Casimir bounds for a Heisenberg magnet in a field on the infinite edge-decorated honeycomb lattice

Site i has spin sᵢ and spin vector Sᵢ (ħ = 1), for which its name also stands. Letters name the sites of a cell, subscripts give the cell's coordinates, and H is the sum of h over all translations. Enclose the ground-state energy per cell, e₀, for
  (a) h = a₀₀·c₀₀ + a₀₀·d₀₀ + a₀₀·f₀₀ + 3b₀₀·c₀₀ + 3b₀₀·d₁₀ + 3b₀₀·f₀₁ − 2(a₀₀ᶻ + b₀₀ᶻ + c₀₀ᶻ + d₀₀ᶻ + f₀₀ᶻ), with all spins 1/2
  (b) h = 2a₀₀·c₀₀ + 2a₀₀·d₀₀ + 2a₀₀·f₀₀ + 5b₀₀·c₀₀ + 5b₀₀·d₁₀ + 5b₀₀·f₀₁ − 7(a₀₀ᶻ + b₀₀ᶻ + c₀₀ᶻ + d₀₀ᶻ + f₀₀ᶻ), with all spins 1/2

Bounds are rounded outwards (lower ones down, upper ones up). Percentages come from the rounded numbers as printed.

(a) Giving each term its own lowest eigenvalue, e₀ ≥ −14. Larger blocks can do better, and the addition of angular momenta solves some of them. Translates of a term count as the same term.

If the spins of two groups of sites add up to p ≥ q, the scalar product of their spin vectors is at least −q(p + 1). Two groups of sites whose spins add up to p and q have, at total spin S, a scalar product of at least [S(S+1) − p(p+1) − q(q+1)]/2. When a block's field μ equals one of its allowed values of S, S(S+1)/2 − μS is least there. Allowing single bonds to take shares of the field, write h as the sum of the left sides in
  2(−f₀₀ᶻ) ≥ −1
  a₀₀·c₀₀ − (a₀₀ + c₀₀)ᶻ ≥ (2 − 2·(3/4))/2 − 1 = −3/4
  a₀₀·d₀₀ − (a₀₀ + d₀₀)ᶻ ≥ −3/4
  a₀₀·f₀₀ ≥ −(1/2)·(3/2) = −3/4
  2b₀₀·c₀₀ ≥ −2·(1/2)·(3/2) = −3/2
  b₀₀·c₀₀ − (b₀₀ + c₀₀)ᶻ ≥ −3/4
  2b₀₀·d₁₀ ≥ −3/2
  b₀₀·d₁₀ − (b₀₀ + d₁₀)ᶻ ≥ −3/4
  3b₀₀·f₀₁ ≥ −3·(1/2)·(3/2) = −9/4
The shared terms add up: −1 − 1 = −2 for a₀₀ᶻ, c₀₀ᶻ, d₀₀ᶻ, b₀₀ᶻ; 2 + 1 = 3 for b₀₀·c₀₀, b₀₀·d₁₀. So e₀ ≥ −10.

Allowing stars (a site with some of its neighbours), write h as the sum of the left sides in
  (16/45)[a₀₀·c₀₀ − (a₀₀ + c₀₀)ᶻ] ≥ (16/45)[(2 − 2·(3/4))/2 − 1] = −4/15
  (4/9)[a₀₀·f₀₀ − (a₀₀ + f₀₀)ᶻ] ≥ (4/9)[(2 − 2·(3/4))/2 − 1] = −1/3
  (14/45)[b₀₀·c₀₀ − (b₀₀ + c₀₀)ᶻ] ≥ (14/45)[(2 − 2·(3/4))/2 − 1] = −7/30
  (2/3)[b₀₀·d₁₀ − (b₀₀ + d₁₀)ᶻ] ≥ (2/3)[(2 − 2·(3/4))/2 − 1] = −1/2
  (2/9)[b₀₀·f₀₁ − (b₀₀ + f₀₁)ᶻ] ≥ (2/9)[(2 − 2·(3/4))/2 − 1] = −1/6
  (4/9)[a₀₀·(c₀₀ + d₀₀) − (3/2)(a₀₀ + c₀₀ + d₀₀)ᶻ] ≥ (4/9)[(15/4 − 3/4 − 2)/2 − 9/4] = −7/9
  (16/45)[a₀₀·(d₀₀ + f₀₀) − (3/2)(a₀₀ + d₀₀ + f₀₀)ᶻ] ≥ (16/45)[(15/4 − 3/4 − 2)/2 − 9/4] = −28/45
  (1/5)a₀₀·(c₀₀ + d₀₀ + f₀₀) ≥ −(1/5)·(1/2)·(5/2) = −1/4
  (4/9)[b₀₀·(c₀₀ + f₀₁) − (3/2)(b₀₀ + c₀₀ + f₀₁)ᶻ] ≥ −7/9
  (4/45)[b₀₀·(d₁₀ + f₀₁) − (3/2)(b₀₀ + d₁₀ + f₀₁)ᶻ] ≥ (4/45)[(15/4 − 3/4 − 2)/2 − 9/4] = −7/45
  (101/45)b₀₀·(c₀₀ + d₁₀ + f₀₁) ≥ −(101/45)·(1/2)·(5/2) = −101/36
Here 16/45 + 4/9 + 1/5 = 1 for a₀₀·c₀₀; −16/45 − 4/9 − (4/9)·(3/2) − (16/45)·(3/2) = −2 for a₀₀ᶻ; −16/45 − 14/45 − (4/9)·(3/2) − (4/9)·(3/2) = −2 for c₀₀ᶻ; 4/9 + 16/45 + 1/5 = 1 for a₀₀·f₀₀, a₀₀·d₀₀; −4/9 − 2/9 − (16/45)·(3/2) − (4/9)·(3/2) − (4/45)·(3/2) = −2 for f₀₀ᶻ; 14/45 + 4/9 + 101/45 = 3 for b₀₀·c₀₀; −14/45 − 2/3 − 2/9 − (4/9)·(3/2) − (4/45)·(3/2) = −2 for b₀₀ᶻ; 2/3 + 4/45 + 101/45 = 3 for b₀₀·d₁₀; −2/3 − (4/9)·(3/2) − (16/45)·(3/2) − (4/45)·(3/2) = −2 for d₀₀ᶻ; 2/9 + 4/9 + 4/45 + 101/45 = 3 for b₀₀·f₀₁. So e₀ ≥ −62/9 ≥ −6.8889.

For an upper bound, take the state, repeated in every cell, with
  c₀₀ + d₁₀ + f₀₁ (spin 3/2) and b₀₀ coupled to spin 1 up, with scalar product −5/4 and ⟨b₀₀ᶻ⟩ = −1/4, ⟨c₀₀ᶻ⟩ = ⟨d₁₀ᶻ⟩ = ⟨f₀₁ᶻ⟩ = 5/12
  a₀₀ᶻ = 1/2
In a group of sites at its largest spin p, Sᵢ acts as sᵢ/p times the group's spin, and an inner bond gives sᵢsⱼ. The moments follow from a rule: if spins p and q are coupled to total spin S with Sᶻ = S, the first has the mean z component [S(S+1) + p(p+1) − q(q+1)]/(2S + 2). A bond between separate factors of the state gives ⟨Sᵢᶻ⟩⟨Sⱼᶻ⟩. This gives ⟨h⟩ = (1/2)·(5/12) + (1/2)·(5/12) + (1/2)·(5/12) + 3·(−5/12) + 3·(−5/12) + 3·(−5/12) − 2·(3/2) = −49/8 = −6.125.

Hence −6.8889 ≤ e₀ ≤ −6.125, a gap of 12% of the trial energy's depth below the spectrum's mean (at 0).

(b) Term by term, e₀ ≥ −133/4.

Allowing single bonds to take shares of the field, write h as the sum of the left sides in
  −a₀₀ᶻ ≥ −1/2
  3(−c₀₀ᶻ) ≥ −3/2
  5(−f₀₀ᶻ) ≥ −5/2
  2[a₀₀·c₀₀ − (a₀₀ + c₀₀)ᶻ] ≥ 2[(2 − 2·(3/4))/2 − 1] = −3/2
  2[a₀₀·d₀₀ − (a₀₀ + d₀₀)ᶻ] ≥ −3/2
  2[a₀₀·f₀₀ − (a₀₀ + f₀₀)ᶻ] ≥ −3/2
  3b₀₀·c₀₀ ≥ −9/4
  2[b₀₀·c₀₀ − (b₀₀ + c₀₀)ᶻ] ≥ −3/2
  5[b₀₀·d₁₀ − (b₀₀ + d₁₀)ᶻ] ≥ 5[(2 − 2·(3/4))/2 − 1] = −15/4
  5b₀₀·f₀₁ ≥ −5·(1/2)·(3/2) = −15/4
Here −1 − 2 − 2 − 2 = −7 for a₀₀ᶻ; −3 − 2 − 2 = −7 for c₀₀ᶻ; −5 − 2 = −7 for f₀₀ᶻ; −2 − 5 = −7 for d₀₀ᶻ, b₀₀ᶻ; 3 + 2 = 5 for b₀₀·c₀₀. So e₀ ≥ −81/4 = −20.25.

Allowing stars, write h as the sum of the left sides in
  −a₀₀ᶻ ≥ −1/2
  2[a₀₀·c₀₀ − (a₀₀ + c₀₀)ᶻ] ≥ −3/2
  2[a₀₀·d₀₀ − (a₀₀ + d₀₀)ᶻ] ≥ −3/2
  2[a₀₀·f₀₀ − (a₀₀ + f₀₀)ᶻ] ≥ −3/2
  (4/3)[b₀₀·(c₀₀ + d₁₀) − (3/2)(b₀₀ + c₀₀ + d₁₀)ᶻ] ≥ (4/3)[(15/4 − 3/4 − 2)/2 − 9/4] = −7/3
  (4/3)[b₀₀·(c₀₀ + f₀₁) − (3/2)(b₀₀ + c₀₀ + f₀₁)ᶻ] ≥ −7/3
  (4/3)[b₀₀·(d₁₀ + f₀₁) − (3/2)(b₀₀ + d₁₀ + f₀₁)ᶻ] ≥ −7/3
  (11/6)b₀₀·(c₀₀ + d₁₀ + f₀₁) ≥ −(11/6)·(1/2)·(5/2) = −55/24
  (1/2)[b₀₀·(c₀₀ + d₁₀ + f₀₁) − 2(b₀₀ + c₀₀ + d₁₀ + f₀₁)ᶻ] ≥ (1/2)[(6 − 3/4 − 15/4)/2 − 4] = −13/8
Here −1 − 2 − 2 − 2 = −7 for a₀₀ᶻ; −2 − (4/3)·(3/2) − (4/3)·(3/2) − (1/2)·2 = −7 for c₀₀ᶻ, d₀₀ᶻ, f₀₀ᶻ; 4/3 + 4/3 + 11/6 + 1/2 = 5 for b₀₀·c₀₀, b₀₀·d₁₀, b₀₀·f₀₁; −(4/3)·(3/2) − (4/3)·(3/2) − (4/3)·(3/2) − (1/2)·2 = −7 for b₀₀ᶻ. So e₀ ≥ −191/12 ≥ −15.9167.

For an upper bound, take the state, repeated in every cell, with
  c₀₀ + d₁₀ + f₀₁ (spin 3/2) and b₀₀ coupled to spin 1 up, with scalar product −5/4 and ⟨b₀₀ᶻ⟩ = −1/4, ⟨c₀₀ᶻ⟩ = ⟨d₁₀ᶻ⟩ = ⟨f₀₁ᶻ⟩ = 5/12
  a₀₀ᶻ = 1/2
This gives ⟨h⟩ = 2·(1/2)·(5/12) + 2·(1/2)·(5/12) + 2·(1/2)·(5/12) + 5·(−5/12) + 5·(−5/12) + 5·(−5/12) − 7·(3/2) = −31/2 = −15.5.

Hence −15.9167 ≤ e₀ ≤ −15.5, a gap of 2.7% of the trial energy's depth below the spectrum's mean (at 0).